A particle in a polyiamond of 44 triangles

·· ▲A ·· ▲B ▼C ·· ·· ·· ·· ·· ·· ·· ··
·· ▼D ▲E ▼F ▲G ·· ·· ·· ·· ·· ·· ·· ··
·· ·· ▼H ▲I ▼J ▲K ▼L ▲M ▼N ▲O ▼P ▲Q ▼R
·· ·· ·· ▼S ▲T ▼U ▲V ▼W ▲X ▼Y ·· ▼Z ··
▼a ▲b ▼c ▲d ▼e ▲f ▼g ▲h ▼i ▲j ▼k ·· ··
·· ·· ·· ·· ·· ▼l ▲m ▼n ▲o ▼p ▲q ▼r ··

These equilateral triangles of side 1 are joined along their common edges. Bound the lowest eigenvalue λ₁ of the continuum −∇² with hard walls. Then enclose the next levels.

Bounds are rounded outwards (lower ones down, upper ones up), and the tabulated levels μ are rounded down. Gaps and ratios come from the printed bounds.

The area is 11√3, so Faber–Krahn gives λ₁ ≥ 0.9535. Along the three lattice directions, chord lengths ℓ are at most (6, 6, 4) in f, g and h; (6, 4, 4) in M, V, i, l, m and n; (6, 6, 3) in H, K and e. Each chord costs at least π²/ℓ², |∇ψ|² is 2/3 of the three squared derivatives' sum, and no triangle, listed or not, has a smaller Σ1/ℓ² than the first, so λ₁ ≥ (2π²/3)(1/36 + 1/36 + 1/16) ≥ 0.7767.

Crouzeix–Raviart functions are linear on each triangle and match only at edge midpoints. Their lowest level μ obeys μu = 16u − 4s, where s sums u over the other edges of an edge's two triangles. By Collatz–Wielandt, the largest s/u for any positive u on the 51 inner edges bounds μ from below:

edge | u | s | s/u ≤
AD | 2 | 5 | 2.500
BC | 2 | 6 | 3.000
BF | 6 | 2 + 8 + 10 = 20 | 3.334
DE | 5 | 2 + 8 + 8 = 18 | 3.600
EF | 8 | 6 + 5 + 8 + 10 = 29 | 3.625
EH | 8 | 5 + 8 + 16 = 29 | 3.625
FG | 10 | 6 + 8 + 21 = 35 | 3.500
GJ | 21 | 10 + 27 + 39 = 76 | 3.620
HI | 16 | 8 + 27 + 22 = 57 | 3.563
IJ | 27 | 21 + 16 + 22 + 39 = 98 | 3.630
IS | 22 | 16 + 27 + 36 = 79 | 3.591
JK | 39 | 21 + 27 + 36 + 58 = 142 | 3.642
KL | 36 | 39 + 58 + 33 = 130 | 3.612
KU | 58 | 39 + 36 + 60 + 75 = 210 | 3.621
LM | 33 | 36 + 29 + 55 = 120 | 3.637
MN | 29 | 33 + 55 + 17 = 105 | 3.621
MW | 55 | 33 + 29 + 75 + 63 = 200 | 3.637
NO | 17 | 29 + 12 + 19 = 60 | 3.530
OP | 12 | 17 + 19 + 5 = 41 | 3.417
OY | 19 | 17 + 12 + 39 = 68 | 3.579
PQ | 5 | 12 + 2 + 2 = 16 | 3.200
QR | 2 | 5 + 2 = 7 | 3.500
QZ | 2 | 5 + 2 = 7 | 3.500
ST | 36 | 22 + 60 + 49 = 131 | 3.639
TU | 60 | 58 + 36 + 49 + 75 = 218 | 3.634
Te | 49 | 36 + 60 + 30 + 50 = 176 | 3.592
UV | 75 | 58 + 60 + 75 + 80 = 273 | 3.640
VW | 75 | 55 + 75 + 80 + 63 = 273 | 3.640
Vg | 80 | 75 + 75 + 66 + 73 = 289 | 3.613
WX | 63 | 55 + 75 + 39 + 60 = 229 | 3.635
XY | 39 | 19 + 63 + 60 = 142 | 3.642
Xi | 60 | 63 + 39 + 65 + 49 = 216 | 3.600
ab | 2 | 4 | 2.000
bc | 4 | 2 + 10 = 12 | 3.000
cd | 10 | 4 + 30 = 34 | 3.400
de | 30 | 49 + 10 + 50 = 109 | 3.634
ef | 50 | 49 + 30 + 66 + 37 = 182 | 3.640
fg | 66 | 80 + 50 + 37 + 73 = 240 | 3.637
fl | 37 | 50 + 66 + 18 = 134 | 3.622
gh | 73 | 80 + 66 + 65 + 54 = 265 | 3.631
hi | 65 | 60 + 73 + 54 + 49 = 236 | 3.631
hn | 54 | 73 + 65 + 28 + 29 = 195 | 3.612
ij | 49 | 60 + 65 + 22 + 30 = 177 | 3.613
jk | 22 | 49 + 30 = 79 | 3.591
jp | 30 | 49 + 22 + 21 + 16 = 108 | 3.600
lm | 18 | 37 + 28 = 65 | 3.612
mn | 28 | 54 + 18 + 29 = 101 | 3.608
no | 29 | 54 + 28 + 21 = 103 | 3.552
op | 21 | 30 + 29 + 16 = 75 | 3.572
pq | 16 | 30 + 21 + 5 = 56 | 3.500
qr | 5 | 16 | 3.200

So μ ≥ 16 − 4×142/39 = 56/39, from JK and XY. Liu's bound 1/λ₁ ≤ 1/μ + (0.1893h)² allows for what such functions miss on triangles of side h. With h = 1 it gives λ₁ ≥ 1.365. From above, take a continuous piecewise linear ψ with these values on the lattice with h = 1/2, where dots lie on the wall:

         ·       ·   ·   ·
       ·   ·   ·   0   ·
     ·   0   ·   1   ·
       ·   1   1   2   ·
         ·   2   3   3   ·   ·   ·   ·   ·   ·   ·   ·   ·
           ·   3   6   8   8   8   7   4   2   0   0   ·
             ·   5  10  14  15  13   9   4   ·   0   ·
               ·   7  14  18  18  14   7   ·   ·   ·
 ·   ·   ·   ·   ·   9  16  19  18  11   ·   ·   ·
   ·   0   0   1   4  10  15  17  14   8   2   ·
     ·   ·   ·   ·   ·   8  12  12   9   5   ·   ·   ·
                       ·   5   6   6   4   2   0   ·
                         ·   ·   ·   ·   ·   ·   ·

With Σψ² = 4898 and Σψψ′ = 13066 over neighbouring pairs, λ₁ ≤ 32(14694 − 13066)/(14694 + 13066) ≤ 1.877. On finer meshes, the same two methods give:

h | edges | μ | lower | upper | gap/upper | time
1/2 | 234 | 1.647 | 1.623 | 1.861 | 13% | 20 ms
1/4 | 996 | 1.701 | 1.694 | 1.780 | 4.8% | 30 ms
1/8 | 4104 | 1.722 | 1.720 | 1.752 | 1.8% | 0.1 s
1/16 | 16656 | 1.730 | 1.729 | 1.743 | 0.80% | 1.9 s (also bounding λ₂ to λ₉)

The finest mesh also proves λ₂ ≥ ρ = 3.53. For a normalized trial state u of energy Λ < ρ and a field σ with div σ = −Λu, let η² = ∫|σ − ∇u|². Lehmann–Goerisch gives 1/λ₁ ≤ 1/Λ + ρη²/(Λ²(ρ − Λ)).

degree | triangles | η² | lower | upper Λ | gap/upper | time
2 | 176 | 0.0222 | 1.708 | 1.7517 | 2.5% | 20 ms
4 | 176 | 0.0056 | 1.728 | 1.7395 | 0.66% | 40 ms
2 | 344, graded | 0.0031 | 1.7326 | 1.7387 | 0.35% | 30 ms
4 | 512, graded | 2.65×10⁻⁵ | 1.735911 | 1.735964 | 0.0031% | 0.1 s

With λ₆ ≥ 8.13 and five trial states of degree 4, the matrix form of the same bound gives:

level | Liu, h = 1/16 | lower | upper | upper over λ₁'s
2 | 3.538 | 3.55131 | 3.55150 | 2.05
3 | 4.567 | 4.57795 | 4.57810 | 2.64
4 | 5.070 | 5.09540 | 5.09594 | 2.94
5 | 6.812 | 6.8430 | 6.8446 | 3.94